Proving Temple's hypothesis for ¹A₁, ³A₁ and ³B₂ in BeH₃⁵⁺ (T shape, R = 1.25 bohr)

Two electrons move in the continuum around fixed nuclei: H(2), H(3) and Be are each a distance R from H(1), with H(2) and H(3) opposite and Be at right angles to them, where R = 1.25. In atomic units Ĥ = h₁ + h₂ + 1/r₁₂, with h = −∇²/2 − 1/r_H(1) − 1/r_H(2) − 1/r_H(3) − 4/r_Be. Energies omit the nuclear repulsion, 2·1/1.25 + 4/1.25 + 2·4/1.768 + 1/2.5 ≈ 9.725. The point group is C2v, with H(1) at (0, 0, −0.71), H(2) at (0, 1.25, −0.71), H(3) at (0, −1.25, −0.71) and Be at (0, 0, 0.54). In each of the sectors ¹A₁ (totally symmetric), ³A₁ and ³B₂ (transforming like y), the levels are E₀ ≤ E₁ ≤ …, with each multiplet counted once. How much repulsion must a bound on E₁ keep for Temple's inequality to bound E₀?

Bounds are rounded outwards (lower ones and ρ down, upper ones up). Gaps and widths come from the printed numbers, and the gaps are rounded up.

For a normalized ψ of K symmetrized correlated Gaussians, λ = ⟨Ĥ⟩ is an upper bound and r = (Ĥ − λ)ψ is the residual. If λ < ρ ≤ E₁, then (Ĥ − E₀)(Ĥ − ρ) ≥ 0, which gives Temple's E₀ ≥ λ − ‖r‖²/(ρ − λ). Even with half its kinetic energy, h is certified to stay above −19.8. So with T the electrons' kinetic energy and any s > 0, Ĥ + c ≥ (T + s)/2 for c = 39.6 + s/2. Dividing the product by Ĥ + c discounts the residual's short wavelengths, and gives the weighted bound E₀ ≥ λ − μ(ρ + c)/(ρ − λ) for a certified μ ≥ 2⟨r|(T + s)⁻¹|r⟩. Both norms are rounded up far enough to cover the rounding of λ.

The states of h below −1.9 are counted by the eigenvalues above 1 of its Birman–Schwinger kernel. Expanding that in 1540 Sturmians, with a bound on the rest, shows that eigenvalue number 14 is at most 0.973, so there are only 13: 6×a₁ + 3×b₂ + 3×b₁ + a₂. Gaussian orbitals |i⟩ approximate those, and 4×a₁ + 2×b₂ + 2×b₁ more, marked °, allow for correlation. Bounds on their residuals prove h ≥ Σ eᵢ|i⟩⟨i| − 1.9(1 − P), where P projects on all 21. These are the main ones used below, with their radius about the centre of charge, their mean inverse distance from each kind of centre (which shows where they sit) and their e:

orbital | √⟨r²⟩ | ⟨1/r_H(1)⟩ | ⟨1/r_H(2)⟩ | ⟨1/r_Be⟩ | e
1a₁ | 0.674 | 0.82 | 0.57 | 3.99 | −9.945
2a₁ | 1.05 | 1.52 | 0.81 | 1.02 | −4.811
1b₂ | 1.30 | 0.79 | 0.79 | 0.95 | −4.038
3a₁ | 1.6 | 0.57 | 0.49 | 1.05 | −3.397
2b₂ | 1.7 | 0.68 | 0.79 | 0.78 | −2.859
4a₁ | 1.7 | 0.85 | 0.66 | 0.81 | −2.743
5a₁ | 1.9 | 0.80 | 0.74 | 0.65 | −2.615
3b₂ | 2.5 | 0.48 | 0.46 | 0.54 | −2.069
7a₁° | 1.6 | 0.83 | 0.64 | 1.71 | −1.617
4b₂° | 1.8 | 0.76 | 0.87 | 1.00 | −1.185
8a₁° | 1.7 | 0.97 | 1.10 | 1.31 | −1.179
9a₁° | 1.5 | 1.41 | 0.70 | 1.44 | −1.061
10a₁° | 1.6 | 1.23 | 0.61 | 2.37 | −0.691
5b₂° | 1.8 | 0.69 | 0.62 | 1.47 | −0.489

Without repulsion a configuration has its bare energy, the sum of its e. A state with an electron outside P is only known to lie above −9.945 − 1.9 = −11.845, a ceiling on every bound from these orbitals. Bazley's projection restores part of the repulsion: by Cauchy–Schwarz, 1/r₁₂ is at least the operator that is (Q r₁₂ Q)⁻¹ on a set Q of configurations and 0 elsewhere, so that replacement lowers every level. A bound is set either by an eigenvalue of the matrix inside Q or by something left outside. Q starts from the lowest two configurations. Each later step adds the lowest one outside if that holds the bound down, and otherwise the one that gains most at that step. The first few give a certificate: with their bare energies D on a diagonal and a rounded matrix M ≥ Q r₁₂ Q, completing squares in D + M⁻¹ − x leaves as many negative ones as there are eigenvalues below x. That is done with the exact M⁻¹ and shown rounded, without terms under 0.0005, and rounding M and x can leave it a little below the table's row for the same configurations. The conclusions use each table's last row, and not these short certificates. Each table also shows how far below λ the two bounds on E₀ fall with that ρ, rounded up.

¹A₁ has 10·11/2 (a₁⊗a₁) + 5·6/2 (b₂⊗b₂) + 5·6/2 (b₁⊗b₁) + 1·2/2 (a₂⊗a₂) = 86 configurations. With K = 128 (15 s), λ = −17.5540371, ‖r‖² = 1.19, s = 10, c = 44.6 and μ = 3.21×10⁻⁶.

added to Q | its bare energy | ρ set by | ρ | ρ − λ | Temple gap | weighted gap
nothing |  | 1a₁ 2a₁ | −14.756 | 2.7980371 | 0.426 | 0.0000343
(1a₁)² | −9.945 − 9.945 = −19.890 | 1a₁ 2a₁ | −14.756 | 2.7980371 | 0.426 | 0.0000343
1a₁ 2a₁ | −9.945 − 4.811 = −14.756 | Q's matrix | −13.965 | 3.5890371 | 0.332 | 0.0000274
1a₁ 4a₁ | −9.945 − 2.743 = −12.688 | Q's matrix | −13.929 | 3.6250371 | 0.329 | 0.0000272
1a₁ 10a₁° | −9.945 − 0.691 = −10.636 | Q's matrix | −13.914 | 3.6400371 | 0.327 | 0.0000271
1a₁ 9a₁° | −9.945 − 1.061 = −11.006 | Q's matrix | −13.899 | 3.6550371 | 0.326 | 0.0000270
1a₁ 8a₁° | −9.945 − 1.179 = −11.124 | Q's matrix | −13.889 | 3.6650371 | 0.325 | 0.0000269
all 86 |  | Q's matrix | −13.849 | 3.7050371 | 0.322 | 0.0000267

Dropping the repulsion already gives ρ > λ. For the first three, with x = −13.93:

rows of M | rows of M⁻¹, to four decimals | diagonal of D + M⁻¹ − x
0.550  −0.114  −0.059 | 1.8683  0.1913  0.0974 | −4.0917
−0.114  1.298  −0.362 | 0.1913  0.8347  0.1702 | 0.0087
−0.059  −0.362  1.842 | 0.0974  0.1702  0.5794 | 1.8214

The quadratic form is about −4.092(v₁ − 0.047v₂ − 0.024v₃)² + 1.824(v₃ + 0.096v₂)² + 0.0009v₂². Outside Q nothing is below 1a₁ 3a₁ at −13.342, so E₁ ≥ −13.93, against the table's −13.929.

³A₁ has 10·9/2 (a₁⊗a₁) + 5·4/2 (b₂⊗b₂) + 5·4/2 (b₁⊗b₁) = 65 configurations. With K = 256 (53 s), λ = −13.932943, ‖r‖² = 0.978, s = 10, c = 44.6 and μ = 6.75×10⁻⁶.

added to Q | its bare energy | ρ set by | ρ | ρ − λ | Temple gap | weighted gap
nothing |  | 1a₁ 3a₁ | −13.342 | 0.590943 | 1.66 | 0.000358
1a₁ 2a₁ | −9.945 − 4.811 = −14.756 | 1a₁ 3a₁ | −13.342 | 0.590943 | 1.66 | 0.000358
1a₁ 3a₁ | −9.945 − 3.397 = −13.342 | 1a₁ 4a₁ | −12.688 | 1.244943 | 0.786 | 0.000174
1a₁ 4a₁ | −9.945 − 2.743 = −12.688 | Q's matrix | −12.619 | 1.313943 | 0.745 | 0.000165
1a₁ 7a₁° | −9.945 − 1.617 = −11.562 | Q's matrix | −12.588 | 1.344943 | 0.728 | 0.000161
1a₁ 8a₁° | −9.945 − 1.179 = −11.124 | Q's matrix | −12.584 | 1.348943 | 0.726 | 0.000161
1a₁ 10a₁° | −9.945 − 0.691 = −10.636 | Q's matrix | −12.580 | 1.352943 | 0.723 | 0.000160
all 65 |  | Q's matrix | −12.557 | 1.375943 | 0.711 | 0.000158

Dropping the repulsion already gives ρ > λ. For the first three, with x = −12.62:

rows of M | rows of M⁻¹, to four decimals | diagonal of D + M⁻¹ − x
1.355  −0.110  −0.324 | 0.7751  0.0611  0.1343 | −1.3609
−0.110  1.397  −0.001 | 0.0611  0.7206  0.0110 | −0.0014
−0.324  −0.001  1.870 | 0.1343  0.0110  0.5580 | 0.4900

The quadratic form is about −1.361(v₁ − 0.045v₂ − 0.099v₃)² + 0.503(v₃ + 0.034v₂)² + 0.0008v₂². Outside Q nothing is below 1a₁ 5a₁ at −12.560, so E₁ ≥ −12.62, against the table's −12.619.

³B₂ has 10·5 (a₁⊗b₂) + 5·1 (b₁⊗a₂) = 55 configurations. With K = 256 (54 s), λ = −13.171544, ‖r‖² = 0.967, s = 10, c = 44.6 and μ = 6.60×10⁻⁶.

added to Q | its bare energy | ρ set by | ρ | ρ − λ | Temple gap | weighted gap
nothing |  | 1a₁ 2b₂ | −12.804 | 0.367544 | 2.64 | 0.000571
1a₁ 1b₂ | −9.945 − 4.038 = −13.983 | 1a₁ 2b₂ | −12.804 | 0.367544 | 2.64 | 0.000571
1a₁ 2b₂ | −9.945 − 2.859 = −12.804 | Q's matrix | −12.181 | 0.990544 | 0.977 | 0.000217
1a₁ 4b₂° | −9.945 − 1.185 = −11.130 | Q's matrix | −12.147 | 1.024544 | 0.944 | 0.000210
1a₁ 5b₂° | −9.945 − 0.489 = −10.434 | Q's matrix | −12.138 | 1.033544 | 0.936 | 0.000208
3a₁ 2b₂ | −3.397 − 2.859 = −6.256 | Q's matrix | −12.136 | 1.035544 | 0.934 | 0.000207
1b₂ 4a₁ | −4.038 − 2.743 = −6.781 | Q's matrix | −12.135 | 1.036544 | 0.933 | 0.000207
all 55 |  | Q's matrix | −12.123 | 1.048544 | 0.923 | 0.000205

Dropping the repulsion already gives ρ > λ. For the first three, with x = −12.148:

rows of M | rows of M⁻¹, to four decimals | diagonal of D + M⁻¹ − x
1.374  −0.323  0.001 | 0.7640  0.1540  0.0416 | −1.0710
−0.323  1.731  −0.478 | 0.1540  0.6558  0.1788 | −0.0002
0.001  −0.478  1.752 | 0.0416  0.1788  0.6195 | 1.6375

The quadratic form is about 1.638(v₃ + 0.025v₁ + 0.109v₂)² − 1.072(v₁ − 0.139v₂)² + 0.0011v₂². Outside Q nothing is below 1a₁ 3b₂ at −12.014, so E₁ ≥ −12.148, against the table's −12.147.

Below, E₀ is enclosed by λ and the smallest gap. Separate Ritz calculations bound E₁ from above. The width of E₀'s enclosure is given relative to the ionization energy (the ion's ground energy, from a separate trial function, less this level's upper bound: −9.943 + 17.554 = 7.611 for ¹A₁, −9.943 + 13.932 = 3.989 for ³A₁, −9.943 + 13.171 = 3.228 for ³B₂).

sector | leading configurations of E₀ → E₁ (uncertified) | E₀ | width | E₁ | E₁ − E₀
¹A₁ | (1a₁)² (98%) → 1a₁ 2a₁ (96%) | [−17.5540638, −17.5540371] | 0.00035% | [−13.849, −13.797] | [3.705, 3.758]
³A₁ | 1a₁ 2a₁ (98%) → 1a₁ 3a₁ (97%) | [−13.933101, −13.932943] | 0.0040% | [−12.557, −12.513] | [1.375, 1.421]
³B₂ | 1a₁ 1b₂ (96%) → 1a₁ 2b₂ (96%) | [−13.171749, −13.171544] | 0.0064% | [−12.123, −12.068] | [1.048, 1.104]

The second Ritz value of ψ's Gaussians, −13.772 in ¹A₁, is above E₁ and would be a false ρ. The lowest triplet is ³A₁, as the same methods give ³B₂ ≥ −13.171749, ³B₁ ≥ −12.815 and at least −11.845 in every other sector.